4-state Potts model on the fcc lattice, with J₁, J₂, J₃ and J₄

The infinite fcc lattice consists of the integer points (x, y, z) with x + y + z even, with metric R² = x² + y² + z². Each site has one of 4 colours s, and H = Σ J δ(sᵢ, sⱼ), counting each pair once, with couplings labelled by symmetry class.

class | R² | example | pairs per site
1 | 2 | (0,0,0) to (1,1,0) | 6
2 | 4 | (0,0,0) to (2,0,0) | 3
3 | 6 | (0,0,0) to (2,1,1) | 12
4 | 8 | (0,0,0) to (2,2,0) | 6

Bound the ground-state energy per site, E₀, for (J₁, J₂, J₃, J₄) = (10, 8, −1, −4), (4, −2, 1, 1), (12, 8, −7, 7), (4, 1, 1, 1) and (4, 3, 4, 1).

With spatial averages P = ⟨δ(sᵢ, sⱼ)⟩, the energy per site is E = 6J₁P₁ + 3J₂P₂ + 12J₃P₃ + 6J₄P₄. An inequality that holds in every state of a small cluster can be averaged over all the cluster's symmetry images. That makes it a linear constraint on these moments in any configuration, periodic or not. Below, a, b, c, … are the values on a cluster's sites, in order, and brackets give the classes of their pairs. Each step adds a constraint that the last optimum violates, and minimizes E again. The steps were picked from a wider search, with the final certificate known.

For (10, 8, −1, −4), E = 60P₁ + 24P₂ − 12P₃ − 24P₄. Term by term, E ≥ −36 at the moments (P₁, P₂, P₃, P₄) = (0, 0, 1, 1).
On the right triangle a (0,0,0), b (2,2,0), c (1,0,1) [ac in class 1; bc in 3; ab in 4], weights 1, −1, 1 give ⟨Σ N²⟩ = 3 + 2P₁ − 2P₃ − 2P₄ ≥ 1, or L₁ = 1 + P₁ − P₃ − P₄ ≥ 0. Here N is the total weight of the sites of one colour, and 4 integers with a given sum have the least Σ N² when as equal as possible. It was −1 at the last optimum; now linear programming gives E ≥ −24 at (0, 0, 0, 1).
On the 5-site cluster a (2,1,−1), b (0,0,0), c (0,2,0), d (1,0,1), e (2,1,1) [bd, de in 1; ae, bc in 2; ab, ac, ad, be, cd, ce in 3], unit weights give ⟨Σ N²⟩ = 5 + 4P₁ + 4P₂ + 12P₃ ≥ 4+1+1+1, or L₂ = −1 + 2P₁ + 2P₂ + 6P₃ ≥ 0. It was −1; now E ≥ −22 at (0, 0, 1/6, 5/6).
On a (2,1,−1), b (0,0,0), c (2,2,0), d (1,0,1), e (0,1,1) [ac, bd, be, de in 1; ab, ad, cd, ce in 3; ae, bc in 4], weights −1, 1, −1, 1, 1 give ⟨Σ N²⟩ = 5 + 8P₁ − 8P₃ − 4P₄ ≥ 1, or L₃ = 1 + 2P₁ − 2P₃ − P₄ ≥ 0. It was −1/6; now E ≥ −18 at (0, 0, 1/6, 2/3).
On a (0,0,0), b (2,0,0), c (1,1,0), d (0,−1,1), e (2,−1,1), f (1,1,2) [ac, ad, bc, be in 1; ab, cf, de in 2; ae, af, bd, bf, cd, ce, df, ef in 3], unit weights give ⟨Σ N²⟩ = 6 + 8P₁ + 6P₂ + 16P₃ ≥ 4+4+1+1, or L₄ = −2 + 4P₁ + 3P₂ + 8P₃ ≥ 0. It was −2/3; now E ≥ −16 at (1/6, 0, 1/6, 1).
The certificate is E + 16 = 22L₃ + 4L₄ + 12P₂ + 2(1 − P₄), in which no term is negative. From above, a search of periodic cells suggests colour 1 at (0,0,0); colour 2 at (1,1,0); colour 3 at (0,1,1); otherwise colour 4, with periods (1,0,1), (1,2,−1), (−1,2,1) (4-site cell). Per cell 4 of 24, 0 of 12, 8 of 48 and 24 of 24 pairs are alike, which matches the optimum, so E₀ = −16.
Relative to the ordering energy (a uniformly random configuration’s energy minus this one’s), 12 + 16 = 28, the gap went 71%, 29%, 21%, 7.1%, 0, and dropping one constraint reopens it to 18% (L₃) or 7.1% (L₄). For general couplings the multipliers are 2J₁ − 2J₃ on L₃, (J₁ + 2J₃)/2 on L₄, (6J₂ − 3J₁ − 6J₃)/2 on P₂ and 2J₃ − 2J₁ − 6J₄ on (1 − P₄). Varying J₄ alone, the proof holds for J₄ ≤ −11/3.

For (4, −2, 1, 1), E = 24P₁ − 6P₂ + 12P₃ + 6P₄. With L₁ to L₄, E ≥ −6 at (0, 1, 0, 0).
On (0,0,0), (2,0,0), (0,2,0) [ab, ac in 2; bc in 4], weights −1, 1, 1 give ⟨Σ N²⟩ = 3 − 4P₂ + 2P₄ ≥ 1, or L₅ = 1 − 2P₂ + P₄ ≥ 0. It was −1; now E ≥ −9/4 at (0, 1/2, 1/16, 0).
On the tetrahedron a (0,0,0), b (2,0,0), c (0,2,0), d (0,0,2) [ab, ac, ad in 2; bc, bd, cd in 4], weights −1, 1, 1, 1 give ⟨Σ N²⟩ = 4 − 6P₂ + 6P₄ ≥ 1+1, or L₆ = 1 − 3P₂ + 3P₄ ≥ 0. It was −1/2; now E ≥ −2 at (0, 2/3, 0, 1/3).
On a (2,0,0), b (1,1,0), c (0,2,0), d (1,0,1), e (0,1,1) [ab, ad, bc, bd, be, ce, de in 1; ae, cd in 3; ac in 4], unit weights give ⟨Σ N²⟩ = 5 + 14P₁ + 4P₃ + 2P₄ ≥ 4+1+1+1, or L₇ = −1 + 7P₁ + 2P₃ + P₄ ≥ 0. It was −2/3; now E ≥ 0 at (0, 1, 0, 1).
The certificate is E = 3L₅ + 3L₇ + 3P₁ + 6P₃. Take colour 1 at (0,0,0); colour 2 at (1,0,1); colour 3 at (1,1,0); otherwise colour 4, with periods (2,0,0), (0,2,0), (0,0,2) (4-site cell). Per cell 0 of 24, 12 of 12, 0 of 48 and 24 of 24 pairs are alike, which matches the optimum, so E₀ = 0.
Relative to the ordering energy, 9, the gap went 67%, 25%, 22%, 0, and dropping one constraint reopens it to 9.5% (L₅) or 22% (L₇). As P₂ = 1 − (1/2)L₅ + (1/2)L₇ − (7/2)P₁ − P₃, and P₂ ≤ 1 always, any configuration within ε of E₀ has 1 − (7/6)ε ≤ P₂ ≤ 1.

For (12, 8, −7, 7), E = 72P₁ + 24P₂ − 84P₃ + 42P₄. With L₁ to L₇, E ≥ −48 at (1/2, 0, 1, 0).
On (0,0,0), (2,2,0), (1,1,2) [ac, bc in 3; ab in 4], weights 1, 1, −1 give ⟨Σ N²⟩ = 3 − 4P₃ + 2P₄ ≥ 1, or L₈ = 1 − 2P₃ + P₄ ≥ 0. It was −1; now E ≥ −42 at (0, 0, 1/2, 0).
On the tetrahedron a (0,−1,−1), b (2,0,0), c (1,1,0), d (1,0,1) [bc, bd, cd in 1; ab, ac, ad in 3], weights −1, 1, 1, 1 give ⟨Σ N²⟩ = 4 + 6P₁ − 6P₃ ≥ 1+1, or L₉ = 1 + 3P₁ − 3P₃ ≥ 0. It was −1/2; now E ≥ −30 at (1/6, 0, 1/2, 0).
On the tetrahedron a (0,0,0), b (2,0,0), c (0,2,0), d (1,1,2) [ab, ac in 2; ad, bd, cd in 3; bc in 4], weights 1, 1, 1, −1 give ⟨Σ N²⟩ = 4 + 4P₂ − 6P₃ + 2P₄ ≥ 1+1, or L₁₀ = 1 + 2P₂ − 3P₃ + P₄ ≥ 0. It was −1/2; now E ≥ −244/9 at (1/27, 1/18, 10/27, 0).
On the regular octahedron a (1,0,−1), b (1,−1,0), c (0,0,0), d (2,0,0), e (1,1,0), f (1,0,1) [ab, ac, ad, ae, bc, bd, bf, ce, cf, de, df, ef in 1; af, be, cd in 2], unit weights give ⟨Σ N²⟩ = 6 + 24P₁ + 6P₂ ≥ 4+4+1+1, or L₁₁ = −2 + 12P₁ + 3P₂ ≥ 0. It was −25/18; now E ≥ −276/11 at (4/33, 2/11, 5/11, 0).
On a (0,0,0), b (1,1,0), c (2,2,0), d (1,0,1), e (0,1,1), f (2,1,1), g (1,2,1), k (2,0,2), l (1,1,2), m (0,2,2) [ab, ad, ae, bc, bd, be, bf, bg, cf, cg, de, df, dk, dl, eg, el, em, fg, fk, fl, gl, gm, kl, lm in 1; bl, dg, ef in 2; af, ag, al, bk, bm, cd, ce, cl, dm, ek, fm, gk in 3; ac, ak, am, ck, cm, km in 4], weights −1, 1, −1, 1, 1, 1, 1, −1, 1, −1 give ⟨Σ N²⟩ = 10 + 6P₂ − 24P₃ + 12P₄ ≥ 1+1, or L₁₂ = 4 + 3P₂ − 12P₃ + 6P₄ ≥ 0. It was −10/11; now E ≥ −21 at (1/12, 1/3, 5/12, 0).
The certificate is E + 21 = (5/2)L₆ + 5L₉ + (19/4)L₁₁ + (23/4)L₁₂. Take colour 1 where 2y − z ≡ 0, 3 mod 8; colour 2 for 4, 7; colour 3 for 1, 6; otherwise colour 4 (8-site cell). Per cell 4 of 48, 8 of 24, 40 of 96 and 0 of 48 pairs are alike, which matches the optimum, so E₀ = −21.
Relative to the ordering energy, 27/2 + 21 = 69/2, the gap went 78%, 61%, 26%, 18%, 12%, 0, and dropping one constraint reopens it to 4.8% (L₉), 14% (L₁₁) or 12% (L₁₂). Dropping just L₆ costs nothing. For general couplings the multipliers are (J₁ − 2J₂ + 2J₃ + 4J₄)/4 on L₆, (J₁ − 2J₂ − 6J₃ − 4J₄)/2 on L₉, (3J₁ + 2J₂ + 6J₃ + 4J₄)/8 on L₁₁ and (2J₂ + 4J₄ − J₁ − 2J₃)/8 on L₁₂. Varying J₂ alone, the proof holds for −11 ≤ J₂ ≤ 13.

For (4, 1, 1, 1), E = 24P₁ + 3P₂ + 12P₃ + 6P₄. With L₁ to L₁₂, E ≥ 14/3 at (1/9, 2/9, 1/9, 0).
On a (0,0,0), b (1,1,0), c (2,2,0), d (2,0,2), e (0,2,2) [ab, bc in 1; bd, be in 3; ac, ad, ae, cd, ce, de in 4], unit weights give ⟨Σ N²⟩ = 5 + 4P₁ + 4P₃ + 12P₄ ≥ 4+1+1+1, or L₁₃ = −1 + 2P₁ + 2P₃ + 6P₄ ≥ 0. It was −5/9; now E ≥ 5 at (1/10, 4/15, 1/10, 1/10).
On the sites of L₁₂, unit weights give ⟨Σ N²⟩ = 10 + 48P₁ + 6P₂ + 24P₃ + 12P₄ ≥ 9+9+4+4, or L₁₄ = −8 + 24P₁ + 3P₂ + 12P₃ + 6P₄ ≥ 0. It was −3; now E ≥ 8 at (0, 2/3, 0, 1).
The certificate is E − 8 = L₁₄. Take colour 1 where 2x + z ≡ 0 mod 4; colour 2 for 3; colour 3 for 2; otherwise colour 4 (4-site cell). Per cell 0 of 24, 8 of 12, 16 of 48 and 8 of 24 pairs are alike, and the moments are (0, 2/3, 1/3, 1/3), so E₀ = 8.
Relative to the ordering energy, 45/4 − 8 = 13/4, the gap went 103%, 92%, 0, and dropping one constraint reopens it to 92% (L₁₄).

For (4, 3, 4, 1), E = 24P₁ + 9P₂ + 48P₃ + 6P₄. With L₁ to L₁₄, E ≥ 88/9 at (5/18, 8/27, 0, 2/27).
On a (0,1,−1), b (2,1,−1), c (0,0,0), d (2,2,0), e (1,0,1), f (1,2,1) [ac, bd, ce, df in 1; ab, ef in 2; ad, ae, af, bc, be, bf, cf, de in 3; cd in 4], unit weights give ⟨Σ N²⟩ = 6 + 8P₁ + 4P₂ + 16P₃ + 2P₄ ≥ 4+4+1+1, or L₁₅ = −2 + 4P₁ + 2P₂ + 8P₃ + P₄ ≥ 0. It was −2/9; now E ≥ 32/3 at (1/6, 4/9, 0, 4/9).
On a (1,0,−1), b (0,1,−1), c (2,1,−1), d (1,2,−1), e (0,0,0), f (2,0,0), g (1,1,0), k (0,2,0), l (2,2,0), m (1,0,1), o (0,1,1), p (2,1,1), r (1,2,1) [ab, ac, ae, af, ag, bd, be, bg, bk, cd, cf, cg, cl, dg, dk, dl, eg, em, eo, fg, fm, fp, gk, gl, gm, go, gp, gr, ko, kr, lp, lr, mo, mp, or, pr in 1; ad, am, bc, bo, cp, dr, ef, ek, fl, kl, mr, op in 2; ak, al, ao, ap, bf, bl, bm, br, ce, ck, cm, cr, de, df, do, dp, ep, er, fo, fr, km, kp, lm, lo in 3; ar, bp, co, dm, el, fk in 4], unit weights give ⟨Σ N²⟩ = 13 + 72P₁ + 24P₂ + 48P₃ + 12P₄ ≥ 16+9+9+9, or L₁₆ = −5 + 12P₁ + 4P₂ + 8P₃ + 2P₄ ≥ 0. It was −1/3, but (1/4, 4/9, 0, 1/9) still reaches 32/3.
On a (0,0,0), b (2,2,0), c (0,1,1), d (1,2,1), e (2,0,2), f (1,1,2) [ac, bd, cd, cf, df, ef in 1; ad, af, bc, bf, ce, de in 3; ab, ae, be in 4], unit weights give ⟨Σ N²⟩ = 6 + 12P₁ + 12P₃ + 6P₄ ≥ 4+4+1+1, or L₁₇ = −2 + 6P₁ + 6P₃ + 3P₄ ≥ 0. It was −1/6; now E ≥ 43/4 at (1/4, 5/12, 0, 1/6).
The certificate is E − 43/4 = 3L₁₅ + (3/4)L₁₆ + (1/2)L₁₇ + 15P₃. Take colour 1 at (0,0,0), (2,0,0), (4,0,0), (0,2,0), (2,2,0), (4,2,0); colour 2 at (1,1,0), (3,1,0), (0,1,1), (4,1,1), (1,1,2), (3,1,2), (0,1,3); colour 3 at (0,0,2), (2,0,2), (4,0,2), (0,2,2), (2,2,2), (4,2,2), (0,1,5); otherwise colour 4, with periods (1,0,3), (−1,3,0), (5,3,0) (27-site cell). Per cell 36 of 162, 41 of 81, 0 of 324 and 37 of 162 pairs are alike, and the moments are (2/9, 41/81, 0, 37/162), so 43/4 ≤ E₀ ≤ 304/27. The gap, 3·(7/54) + (3/4)·(4/27) + (1/2)·(1/54) = 55/108, comes from L₁₅ = 7/54, L₁₆ = 4/27 and L₁₇ = 1/54. The search did not close it.
Relative to the ordering energy, 87/4 − 304/27 = 1133/108, the gap went 14%, 5.6%, 5.6%, 4.9%, and dropping one constraint widens it to 8.8% (L₁₅), 5.6% (L₁₆) or 5.6% (L₁₇). The simpler choice of colour 1 where 3x − y − 3z ≡ 0, 6 mod 16; colour 2 for 8, 14; colour 3 for 2, 12; otherwise colour 4 (8-site cell) has moments (1/4, 1/3, 1/12, 1/6), so the certificate's nonzero terms are L₁₅ = 1/2, L₁₆ = 1/3, L₁₇ = 1/2 and P₃ = 1/12, and it lies 3·(1/2) + (3/4)·(1/3) + (1/2)·(1/2) + 15·(1/12) = 13/4 above the lower bound.

The searches whose results were kept took 70 s.